Certified correlations of a spin-(1, 1, ½, ½) Heisenberg strip with four sites and one hexagon per cell

Each cell n ∈ ℤ has spins aₙ, bₙ, cₙ and dₙ of lengths 1, 1, ½ and ½ (ħ = 1), and

H = Σₙ [aₙ·bₙ + aₙ·cₙ + dₙ·bₙ₊₁ + bₙ·aₙ₊₁ + cₙ·dₙ].

Bound the mean of O = bₙ·aₙ₊₁, averaged over n, in every ground state, and then other correlations.

Bounds, including those on probabilities, are rounded outwards (lower ones down, upper ones up). Widths and probabilities come from the printed bounds.

The spectrum of O runs from −2 to 1. A matrix-product state of bond dimension χ = 48 has energy at most U = −4.3232 per cell. A ground state of H is a trial state for H + tΣₙO, so if that operator's energy is at least L(t), then t⟨O⟩ ≥ L(t) − U.

For t = 2, that operator is the sum of the translates of

K = a₂·b₂ + a₂·c₂ + d₁·b₂ + 3 b₁·a₂ + c₁·d₁.

The lowest sectors of K begin at −7.597 for total spin ½, −7.986 for 3/2 and −6.084 for 5/2. So ⟨O⟩ ≥ (−7.986 + 4.3232)/2 ≥ −1.832.

For t = −1, take

K = a₂·b₂ + a₂·c₂ + d₁·b₂ + c₁·d₁.

The cluster also holds b₁, which this operator leaves free but the sectors count. The lowest sectors of K begin at −3.6421 for total spin ½, −3.6421 for 3/2 and −2.516 for 5/2. So ⟨O⟩ ≤ (−3.643 + 4.3232)/(−1) ≤ −0.680.

Averaged over translations, any state's density matrix on the consecutive sites c₁, d₁, a₂, b₂, c₂, d₂, a₃, b₃, c₃ (written c₁…c₃) has equal marginals on its first and last five spins. Minimizing the energy over all such matrices, at round values of t picked with hindsight from the optimization below, gives:

t | L(t) | ⟨O⟩
−1 | −3.529 | ≤ −0.794
−0.5 | −3.890 | ≤ −0.866
−0.2 | −4.2246 | ≤ −0.493
0.5 | −5.178 | ≥ −1.710
1 | −5.945 | ≥ −1.622
2 | −7.613 | ≥ −1.645

With t optimized for each side, and shown rounded, the interval closes as follows. Each row rests on separate certificates, which are not printed. Widths are fractions of the operator's spectral range.

best cluster tried of each length, by L(0) | L(0) | best t (lower, upper) | ⟨O⟩ | width | time
b₁…c₂ | −4.636 | 2.0081, −0.775 | −1.798 to −0.754 | 35% | 0.2 s
b₁…d₂ | −4.628 | 2.008, −0.7946 | −1.798 to −0.807 | 33% | 0.3 s
b₁…a₃ | −4.579 | 1.757, −0.775 | −1.719 to −0.809 | 30% | 0.6 s
c₁…c₃ | −4.478 | 1.17, −0.627 | −1.619 to −0.883 | 25% | 2 s

Without any U, c₁…c₃ allows −2 to 1; with U = −3.24999 (χ = 1), −1.972 to 0.217; with U = −3.827 (χ = 2), −1.858 to −0.298; with U = −4.242 (χ = 4), −1.679 to −0.764; with U = −4.283 (χ = 8), −1.651 to −0.822.

The same method bounds other means. The last two columns, from the density matrix that gives L(0) and from the trial state, are uncertified.

operator | spectral range | proved on c₁…c₃ | width | at L(0) | trial state
aₙ·bₙ | 3 | −1.620 to −0.867 | 25% | −1.316 | −1.268
aₙ·cₙ | 1.5 | −0.935 to −0.365 | 38% | −0.710 | −0.711
bₙ·aₙ₊₁ | 3 | −1.619 to −0.883 | 25% | −1.310 | −1.237
cₙ·dₙ | 1 | −0.661 to −0.179 | 48% | −0.459 | −0.395
(aₙ·bₙ)² | 3 | 1.768 to 2.974 | 40% | 2.362 | 2.293
bₙ·cₙ | 1.5 | 0.193 to 0.499 | 20% | 0.412 | 0.428
bₙ·dₙ | 1.5 | −0.705 to −0.125 | 39% | −0.435 | −0.402
aₙ·dₙ | 1.5 | 0.159 to 0.5 | 23% | 0.462 | 0.383
dₙ·cₙ₊₁ | 1 | −0.426 to 0.044 | 47% | −0.175 | −0.204

These averages over n have consequences. The spins aₙ and cₙ add up to ½ with mean probability 57.6 to 95.7%. The sign of ⟨dₙ·cₙ₊₁⟩ stays open.